Barta's bound for the XY model on a tube of 5 stacked triangles

For 15 spins 1/2, H = Σ (−SᵢˣSⱼˣ − SᵢʸSⱼʸ) over 27 bonds: 1–2, 1–3, 1–4, 2–3, 2–5, 3–6, 4–5, 4–6, 4–7, 5–6, 5–8, 6–9, 7–8, 7–9, 7–10, 8–9, 8–11, 9–12, 10–11, 10–12, 10–13, 11–12, 11–14, 12–15, 13–14, 13–15, 14–15. Bound the lowest energy E with total Sᶻ = 1/2, and the step from E to the lowest energy with Sᶻ = 3/2.

Bounds are rounded outwards (lower ones down, upper ones up) unless marked “about”, and the stars' minima are rounded down. Errors and the step's range come from the printed bounds.

Every exchange element is −1/2, though the graph has odd loops, so E ≥ min Hψ/ψ for any ψ > 0 on the 6435 configurations with 7 spins down. If a counts antiparallel bonds, ψ = 1 has Hψ/ψ = −0.5a. As a is at most 22 and averages 27×2×7×8/(15×14) = 72/5, −11 ≤ E ≤ −7.200.

Take ψ = tᵃ with t = 1.12. Exchanging an antiparallel bond's spins adds −½t^(the change in a) to the diagonal energy. The worst configuration at each a:
a | configurations | down spins of the worst | Hψ/ψ
22 | 3 | {1,5,6,7,11,12,13} | −½(4t⁻¹ + 8t⁻² + 6t⁻⁴ + 2t⁻⁵ + 2t⁻⁶) ≥ −7.956
21 | 24 | {1,3,5,7,11,12,13} | −½(t + 1 + 3t⁻¹ + 7t⁻² + 6t⁻⁴ + 2t⁻⁵ + t⁻⁶) ≥ −7.917
20 | 60 | {3,4,5,7,11,12,13} | −½(t + 3 + 3t⁻¹ + 8t⁻² + t⁻³ + 3t⁻⁴ + t⁻⁵) ≥ −8.181
19 | 204 | {2,3,4,7,11,12,13} | −½(2t + 6 + 2t⁻¹ + 4t⁻² + t⁻³ + 3t⁻⁴ + t⁻⁵) ≥ −8.201
18 | 294 | {3,4,5,8,11,12,13} | −½(2t² + 2t + 4 + 2t⁻¹ + 6t⁻² + 2t⁻³) ≥ −8.371
17 | 630 | {1,2,6,9,10,11,13} | −½(2t² + 2t + 7 + t⁻¹ + 4t⁻² + t⁻³) ≥ −8.272
16 | 873 | {1,5,6,8,10,11,13} | −½(6t² + 2t + 3 + t⁻¹ + 3t⁻² + t⁻³) ≥ −8.382
15 | 996 | {1,3,6,8,10,11,13} | −½(5t² + 2t + 8) ≥ −8.256
14 | 1089 | {3,5,6,8,10,11,13} | −½(10t² + 2t + 2) ≥ −8.392
13 | 900 | {1,4,5,6,10,11,12} | −½(t⁴ + 3t³ + 5t² + 2t + 2) ≥ −8.151
12 | 690 | {1,2,4,5,10,11,12} | −½(t⁴ + 3t³ + 8t²) ≥ −7.912
11 | 402 | {1,2,4,5,7,10,13} | −½(4t⁴ + 7t²) ≥ −7.538
10 | 144 | {1,2,3,10,11,12,13} | −½(t⁶ + 3t⁵ + 2t⁴ + 2t + 2) ≥ −7.324
9 | 60 | {1,7…12} | −½(2t⁶ + 3t⁵ + t⁴ + 2 + t⁻¹) ≥ −6.851
8 | 36 | {4…10} | −½(3t⁵ + 2t⁴ + t + 2) ≥ −5.778
7 | 18 | {1,4…9} | −½(3t⁶ + 2t³ + 2) ≥ −5.366
6 | 6 | {1…6,13} | −½(3t⁶ + t + 2) ≥ −4.521
5 | 6 | {1…7} | −½(2t⁴ + t² + 2) ≥ −3.201
So E ≥ −8.392. Raising t worsens the row a = 14, and lowering it a = 18. Numerically, those values of a hold 11% and 12% of the true state's weight.

For comparison, a star of d bonds with Sᶻ = m has its lowest level at −Δ/4 − ½√((d+1)²/4 + (Δ² − 1)m²) if |m| ≤ (d − 1)/2, where Δ = 0 is the zz coupling. Its polarized states, at Δd/4, lie higher. H is half the sum of the stars of 3 and 4 bonds around every site, with the minima −4/4 and −½√(2.5² − 1×0.5²), so E ≥ ½(−6×1 − 9×1.225) = −8.5125.

The eigenvector certifies −7.75810 ≤ E ≤ −7.75809. Barta's and Rayleigh's bounds, each optimized, with parameters counted after symmetry and errors relative to that upper end:
  tᵃ (1 parameter): −8.376 (8.0%) and −7.624 (1.7%)
  a factor per bond and site (7 parameters): −8.179 (5.4%) and −7.664 (1.2%)
  + pairs at distance 2 (11 parameters, 0.2 s): −7.940 (2.3%) and −7.7543 (0.049%)
  + all pairs (14 parameters, 0.1 s): −7.920 (2.1%) and −7.7545 (0.046%)
Rayleigh's best t is about 1.157, and at its unrounded value Barta's bound is about −8.8.

With 6 spins down, such functions give [−7.641, −7.4663]. So by them alone the step lies between −7.641 + 7.7545 = 0.1135 and −7.4663 + 7.92 = 0.4537. That sector's eigenvector certifies [−7.46979, −7.46978], and the two eigenvectors narrow the difference to [0.2883, 0.28832].